The 6hσ level of NH⁷⁺ at R = 1.5 bohr

An electron in ℝ³ has H = −½Δ − 7/r_A − 1/r_B in atomic units, with A and B fixed 1.5 apart. In ξ = (r_A+r_B)/1.5 and η = (r_B−r_A)/1.5, 6hσ has axial angular momentum m = 0, no node in ξ and 5 nodes in η. We enclose the 6hσ eigenvalue E.

Bounds are rounded outwards (lower ones down, upper ones up). Gaps and percentages come from the printed numbers, unless stated otherwise.

At R = 0 the level is the 6h state of charge 8, at −8/9. The levels 1sσ, 2pσ, … differ only in η nodes and never cross. At large R the first 5 go to A's n = 1 to 5, so 6hσ ends at −49/72 on A, with n = 6 and parabolic numbers n₁ = 0, n₂ = 5. The united-atom series −8/9 − (112/34749)R² estimates −0.89614, without proof.

With E = −(8/9)p², 2r_Ar_B(H−E) splits into
X = −∂(ξ²−1)∂ + p²(ξ²−1) − 12ξ on ξ > 1 and Y = −∂(1−η²)∂ + p²(1−η²) − 9η on |η| < 1.
Let α be X's lowest eigenvalue, and β Y's sixth. Both grow with p, and they cancel at the p of 6hσ. So any p and λ with α ≥ λ ≥ −β prove E ≥ −(8/9)p², and the reverse inequalities prove the reverse.

For a lower bound take p = 1.01 and λ = −30.8, and put ν = 12/2p = 600/101 and x = 2.02(ξ−1). Expand in Laguerre functions, f = e^(−x/2) Σ cₖLₖ(x). X is the diagonal 4.04(k+1/2) − ν(ν−1) − 12, plus D†D with D = x d/dx + x/2 − 499/101. D†D is a sum of squares that link neighbouring k. Dropping the squares that reach k ≥ 4 can only lower X + 30.8. It leaves a diagonal tail ≥ 7.62 and this form, exact in the proof and rounded here:
−8.530c₀² − 4.490c₁² − 0.4501c₂² + 3.590c₃² + (4.941c₀ + c₁)² + (3.941c₁ + 2c₂)² + (2.941c₂ + 3c₃)².
Gaussian elimination, here and below on the exact form, gives the pivots 15.9 (c₀), 10.5 (c₁), 6.28 (c₂), 0.202 (c₃). Each negative one counts an eigenvalue under λ, and with no negative pivot, α ≥ −30.8.

On series Σ (2l+1)uₗPₗ(η) of Legendre polynomials, Y − 30.8 has the form Σ [(2l+1)(l²+l−39.8)uₗ² + 9(l+1)(uₗ−uₗ₊₁)² + 1.0201(l+1)(l+2)(uₗ−uₗ₊₂)²/(2l+3)]. Dropping the squares that reach l ≥ 9 leaves a tail ≥ 50.2 and this symmetric 9×9 band matrix:
l | diagonal | to l+1 | to l+2 | pivot
0 | −30.12 | −9 | −0.6801 | −30.1
1 | −85.18 | −18 | −1.224 | −82.5
2 | −121.6 | −27 | −1.749 | −118
3 | −128.1 | −36 | −2.267 | −122
4 | −92.67 | −45 | −2.782 | −82.3
5 | −3.237 | −54 | −3.296 | 20.7
6 | 152.2 | −63 | −3.808 | 19.2
7 | 381.3 | −72 | – | 115
8 | 623.2 | – | – | 558
With 5 negative pivots, β ≥ 30.8 and E ≥ −(8/9)(1.01)² ≥ −0.907.

For an upper bound keep every square, but set the coefficients with k ≥ 4 or l ≥ 9 to zero, which can only raise α and β. At p = 0.99, λ = −31 and ν = 200/33, X + 31 gives
−9.690c₀² − 5.730c₁² − 1.770c₂² + 2.190c₃² + (5.061c₀ + c₁)² + (4.061c₁ + 2c₂)² + (3.061c₂ + 3c₃)² + (2.061c₃)²,
which is about −3.1 at (c₀, c₁, c₂, c₃) = (1, −3, 4, −2), so α < −31. Y − 31 gives Σ [(2l+1)(l²+l−40)uₗ² + 9(l+1)(uₗ−uₗ₊₁)² + 0.9801(l+1)(l+2)(uₗ−uₗ₊₂)²/(2l+3)]:
l | diagonal | to l+1 | to l+2 | pivot
0 | −30.35 | −9 | −0.6534 | −30.3
1 | −85.82 | −18 | −1.176 | −83.2
2 | −122.7 | −27 | −1.680 | −119
3 | −129.6 | −36 | −2.178 | −124
4 | −94.65 | −45 | −2.673 | −84.4
5 | −5.656 | −54 | −3.166 | 17.7
6 | 149.3 | −63 | −3.659 | −6.66
7 | 382.3 | −72 | – | 1169
8 | 705.3 | – | – | 706
With 6 negative pivots, β < 31 and E < −0.871.

Keeping N Laguerre and L Legendre terms, and tuning p, gives these bounds on E. The spreads are the distances between the two bounds on α, and on β, at the true p.
N | L | α spread | β spread | lower | upper | gap/(−E) | time
0 | 0 | – | – | −2.01 | none | – | 4 ms
2 | 7 | 14 | 1 | −1.08 | −0.48 | 67% | 8 ms
3 | 7 | 5 | 1 | −0.972 | −0.780 | 21% | 7 ms
4 | 9 | 0.8 | 0.002 | −0.905 | −0.881 | 2.7% | 8 ms
5 | 9 | 0.02 | 0.002 | −0.89670 | −0.89602 | 0.076% | 7 ms
6 | 9 | 3×10⁻⁷ | 0.002 | −0.896498 | −0.896442 | 0.0062% | 8 ms
6 | 11 | 3×10⁻⁷ | 3×10⁻⁷ | −0.896444809 | −0.896444790 | 2.1×10⁻⁶% | 7 ms
The first row, with no squares, solves 2p + 6/p − 36/p² = −9. With long cuts but one whole group of squares omitted, the bound is −1.28 without 9(1−η) (43% too low), −1.21 without D†D (35% too low) and −0.911 without p²(1−η²) (1.6% too low). The estimate −0.89614 was 0.034% too high.

Uncertified, the eigenfunctions of X and Y for 6hσ have ⟨ξ⟩ = 5.438, ⟨ξ²⟩ = 32.24, ⟨η⟩ = −0.077 and ⟨η²⟩ = 0.507. So ⟨1/r_A⟩ = (4/3)(5.438 − 0.077)/(32.24 − 0.507) = 0.225, ⟨1/r_B⟩ = (4/3)(5.438 + 0.077)/(32.24 − 0.507) = 0.232. Their unrounded values give ⟨−½Δ⟩ = 0.912 and, by the virial theorem, dE/dR = −0.011.

Changing the number of η nodes from 5, cuts that reach a gap of 0.01% before rounding give:
level | ξ, η nodes | p | N | L | E
1sσ | 0, 0 | 5.3 | 2 | 10 | [−25.168, −25.166]
2pσ | 0, 1 | 2.8 | 2 | 9 | [−7.0468, −7.0465]
3dσ | 0, 2 | 2.1 | 3 | 8 | [−4.0247, −4.0244]
4fσ | 0, 3 | 1.6 | 4 | 8 | [−2.1454, −2.1451]
5gσ | 0, 4 | 1.2 | 5 | 9 | [−1.3060, −1.3059]
6hσ | 0, 5 | 1.0 | 6 | 9 | [−0.89650, −0.89644]
7iσ | 0, 6 | 0.86 | 7 | 10 | [−0.65587, −0.65585]